Is there a gap in a qutrit chain with the moves 01 ↔ 12 and 11 ↔ 20?

Each site of an infinite chain has the states |0⟩, |1⟩, |2⟩, and H = Σhᵢ, where hᵢ acts on 2 consecutive sites as P₁ + P₂ + 2P₃, with orthogonal projectors on
P₁: |01⟩ − |12⟩
P₂: 3|11⟩ − 2|20⟩
P₃: the span of |02⟩, |10⟩, |22⟩
Bound Δ, the infimum of the positive spectrum over all finite defects and domain walls between zero-energy states.

All bounds are rounded outwards (lower ones down, upper ones up). The percentage width comes from the printed bounds, as does the percentage after “at least”, which is rounded down.

Up to period 3, the repeating pattern on which no term acts is 0.

Upper bounds. H maps a finite defect in such patterns only to other shapes and positions of it, and any positive level among these is at least Δ. A search of hundreds of defects for low levels gave these examples:
- …000 2222 000… and …000 22211 000… form a closed class, which stays in place. On it 13H = [[108,−6], [−6,113]]. Here the lowest level is 8.
- …000 222 000… and …000 2211 000… form a closed class, which stays in place. On it 13H = [[82,−6], [−6,87]]. Here the lowest level is 6.
- …000 21 000… cannot move. On it H = 4.
- …000 1 000… reaches more than 1000 shapes. Keeping 3, 10, 40, 200, 1000 of them, always adding the narrowest neighbour (widths up to 3, 4, 10, 42, 202), and minimizing ⟨H²⟩/⟨H⟩, which ignores zero modes, gives Δ ≤ 1.23, 0.9529, 0.950373, 0.950373, 0.950373.

On 3 sites, h₁+h₂ splits the strings on which it acts into connected classes:
001 012 122: [[1,−1,0], [−1,2,−1], [0,−1,5]]/2, characteristic polynomial 4x³ − 16x² + 15x − 2, eigenvalues 0.159, 1.18, 2.66
002 (and 4 more with this spectrum): 2
010 111 120 201 212: [[65,0,−13,0,0], [0,36,−12,−12,0], [−13,−12,21,0,0], [0,−12,0,21,−13], [0,0,0,−13,13]]/26, characteristic polynomial 169x⁵ − 1014x⁴ + 2064x³ − 1665x² + 460x − 18, eigenvalues 0.0465, 0.462, 1.03, 1.81, …
011 020 121: [[31,−12,−13], [−12,60,0], [−13,0,13]]/26, characteristic polynomial 26x³ − 104x² + 105x − 18, eigenvalues 0.215, 1.30, 2.49
022 (and 2 more with this spectrum): 4
101 112 202: [[65,−13,0], [−13,31,−12], [0,−12,60]]/26, characteristic polynomial 26x³ − 156x² + 287x − 150, eigenvalues 0.887, 2.37, 2.74
110 200: [[35,−6], [−6,4]]/13, characteristic polynomial 13x² − 39x + 8, eigenvalues (39 − √1105)/26, (39 + √1105)/26
211 220: [[9,−6], [−6,30]]/13, characteristic polynomial 13x² − 39x + 18, eigenvalues (39 − 3√65)/26, (39 + 3√65)/26

A short certificate, checked exactly, is M = 0.58{h₁,h₂} + 0.26{h₂,h₃} + 0.16{h₃,h₄} + 0.6{h₁,h₃} + 0.4{h₂,h₄} + {h₁,h₄} + ΣᵢΣ_P aᵢ(P) g(P) Pᵢ ≥ 0, where h = Σg(P) P:
projector | g | a₁, a₂, a₃, a₄ | g − Σa
P₁ | 1 | 0.04, 0.25, 0.2, 0.1 | 0.41
P₂ | 1 | 0.45, 0.1, 0, 0.04 | 0.41
P₃ | 2 | 0.01, 1.05, 0.5, 0.03 | 0.41
The anticommutators have total weight 1 at each distance up to 3, as in H², and farther terms commute and have products ≥ 0. So the translates of M add up to at most H² − 0.41H, and Δ ≥ 0.41.

Lower bounds. Let εₘ be the least nonzero level of m consecutive terms with open ends. Terms more than 1 apart commute, so their products are ≥ 0, and ‖h‖ ≤ 2. Squaring the block and adding its translates, as Knabe did, then gives Δ ≥ (mεₘ − 2)/(m − 1), which no length below makes positive. More flexibly, a semidefinite program makes Σᵢⱼhᵢhⱼ/(m − |i − j|) − γΣhᵢ/m + Y⊗1 − 1⊗Y ≥ 0 on the block, where Y acts on the excited states of m − 1 terms, within each class of strings that they connect. Over all translates Y cancels and only distant products are missing, so H² ≥ γH and Δ ≥ γ.
m | largest matrix | εₘ ≥ | in the class of | unknowns in Y | γ | seconds
2 | 5 | 0.0465 | 010 | 5 | fails (≈ −0.81) | 0.03
3 | 11 | 0.1646 | 0001 | 47 | 0.564 | 0.1
4 | 22 | 0.1646 | 00001 | 240 | 0.891 | 0.3
5 | 54 | 0.1646 | 000001 | 1357 | 0.95019 | 2
6 | 143 | 0.1646 | 0000001 | 8233 | 0.950371 | 108

What mattered at m = 5. Each version of that inequality is limited by a worst block state (uncertified), whose products at distance 0, 1, … add up to about the best γ, in units of its energy. With Y = 0 it has 66, 34, ≈0, ≈0, ≈0% of its energy on successive terms, whereas Y forces equal shares.
version | % of its energy in the leading parts of h | products by distance | γ
Y = 0 | P₂: 66, P₃: 34 | 1.339, −1.393, ≈0, ≈0, ≈0 | none
no products beyond distance 1 | P₁: 40, P₂: 37, P₃: 23 | 1.230, −1.053 | 0.177
full | P₁: 49, P₃: 34, P₂: 17 | 1.346, −0.669, 0.240, 0.026, 0.007 | 0.95019

So 0.950371 ≤ Δ ≤ 0.950373, a width of under 0.001% of the upper bound. The level ε₆ ≤ 0.1647, with ≈0, ≈0, ≈0, 2, 63, 35% of its energy on successive terms, lies at least 82% below Δ: the ends put it inside the bulk gap.